Ising network of six spins with a mode that reaches two spins

With Pauli matrices X, Y, Z, and no cut-off on the quanta, whose energy is the unit,
H = h + a†a + gV(a + a†), g = 0.8,
h = 0.5(X₁ + X₂ + X₃ + X₄ + X₅ + X₆) + 0.5(Z₁Z₂ + Z₁Z₃ + Z₁Z₄ + Z₂Z₃ + Z₂Z₄ + Z₂Z₅ + Z₂Z₆ + Z₃Z₄ + Z₄Z₅ + Z₄Z₆ + Z₅Z₆),
V = X₁ + X₂.
Enclose the lowest energy E.

Bounds are rounded outwards (lower ones down, upper ones up). Gaps come from the printed numbers.

h has the lowest level −3.765. With |A|² = A†A, dropping |a + gV|² leaves h − 0.64V² ≥ −6.170, where
V² = 2 + 2X₁X₂.
The bound ignores the commutators
C = [h, V] = i(Y₁Z₂ + Z₁Y₂ + Y₁Z₃ + Y₁Z₄ + Y₂Z₃ + Y₂Z₄ + Y₂Z₅ + Y₂Z₆),
D = [V, C] = 4(Y₁Y₂ − Z₁Z₂) − 2(Z₁Z₃ + Z₁Z₄ + Z₂Z₃ + Z₂Z₄ + Z₂Z₅ + Z₂Z₆),
C†C = 8 + 2(X₁X₂ + Z₁Z₃ + Z₁Z₄ + Z₁Z₅ + Z₁Z₆ + Z₂Z₃ + Z₂Z₄ + Z₃Z₅ + Z₃Z₆ + Z₄Z₅ + Z₄Z₆ + Z₅Z₆) + 4(Y₁Y₂ + Z₃Z₄) + 4Y₁Y₂Z₃Z₄ + 2(Y₁Y₂Z₃Z₅ + Y₁Y₂Z₃Z₆ + Y₁Y₂Z₄Z₅ + Y₁Y₂Z₄Z₆).

Eigenstates have ⟨[H, Va]⟩ = ⟨(C − V)a − gV²⟩ = 0. Adding cg times this and its adjoint turns the square into |a + g(1 − c)V − gcC|², and leaves h − g²[(1 + c²)V² − c(1 − c)D + c²C†C]. Its lowest level, a lower bound on E for any c, is at least −6.124 at c = 0.02, −6.106 at 0.03, −6.083 at 0.05, −6.084 at 0.1 and −6.161 at 0.15 (near the best of eleven values tried, 20 ms in all). For c = 0.05 the operator is
h − 0.6416V² + 0.0304D − 0.0016C†C = −1.296 + 0.5(X₁ + X₂ + X₃ + X₄ + X₅ + X₆) − 1.2864X₁X₂ + 0.1152Y₁Y₂ + 0.3784Z₁Z₂ + 0.436(Z₁Z₃ + Z₁Z₄ + Z₂Z₃ + Z₂Z₄) − 0.0032(Z₁Z₅ + Z₁Z₆ + Z₃Z₅ + Z₃Z₆) + 0.4392(Z₂Z₅ + Z₂Z₆) + 0.4936Z₃Z₄ + 0.4968(Z₄Z₅ + Z₄Z₆ + Z₅Z₆) − 0.0064Y₁Y₂Z₃Z₄ − 0.0032(Y₁Y₂Z₃Z₅ + Y₁Y₂Z₃Z₆ + Y₁Y₂Z₄Z₅ + Y₁Y₂Z₄Z₆).

The adiabatic bound works with the coordinate q = (a + a†)/2 instead. The zero-point energy of an oscillator of frequency κ gives a†a ≥ (1 − κ²)q² − (1 − κ)/2, and what is left can be minimized at each q. The lowest level of h + 1.6qV is concave in q, so it lies above its chords, and its slope is at most 3.2 in size. At q = −2, −1.75, …, 2 it is at least −7.895, −7.113, −6.337, −5.57, −4.818, −4.099, −3.472, −3.275, −3.765, −4.453, −5.192, −5.952, −6.724, −7.504, −8.288, −9.075, −9.864. With κ = 0.1 the worst piece is −3.566 − 3.148q + 0.99q² − 0.45, at q ≈ 1.590, so E ≥ −6.519. A finer and wider grid gives −6.518 at κ = 0.1, and a coherent state at q = 1.5625 gives E ≤ −6.042.

Ritz gives −4.777 with 1 quantum, −5.335 with 2, −5.849 with 4 and −6.0431 with 8. From below, E ≥ x if every 64×64 pivot Fₙ = h + n − x − (n + 1)g²VFₙ₊₁⁻¹V is positive, where a completed square shows Fₙ ≥ n/2 for large n. With that and Ritz at 27 quanta, E is in [−6.0482761, −6.0482760] (0.2 s). Relative to the shift from h's level (≈ 2.28) the gaps are 5.3% (square), 1.5% (commutator) and 21% (adiabatic).

uncertified means | h | V² | D | C†C
lowest level at c = 0 | −3.68 | 3.89 | 4.22 | 8.08
at c = 0.05 | −3.65 | 3.91 | 2.69 | 7.58
Ritz state, with ⟨a†a⟩ ≈ 2.5 | −3.57 | 3.94 | 1.53 | 7.36

As g varies, with the lower bounds on the left:
g | square | commutator (c) | adiabatic (κ) | E | coherent state
0.2 | −3.906 | −3.892 (0.15) | −4.136 (0.65) | [−3.882, −3.881] | −3.872
0.4 | −4.340 | −4.296 (0.15) | −4.658 (0.35) | [−4.270, −4.269] | −4.255
0.6 | −5.091 | −5.014 (0.1) | −5.432 (0.15) | [−4.986, −4.985] | −4.975
0.8 | −6.170 | −6.083 (0.05) | −6.518 (0.1) | [−6.049, −6.048] | −6.042
1.2 | −9.316 | −9.211 (0.03) | −9.675 (0.05) | [−9.188, −9.187] | −9.185
1.6 | −13.767 | −13.654 (0.02) | −14.140 (0) | [−13.641, −13.640] | −13.636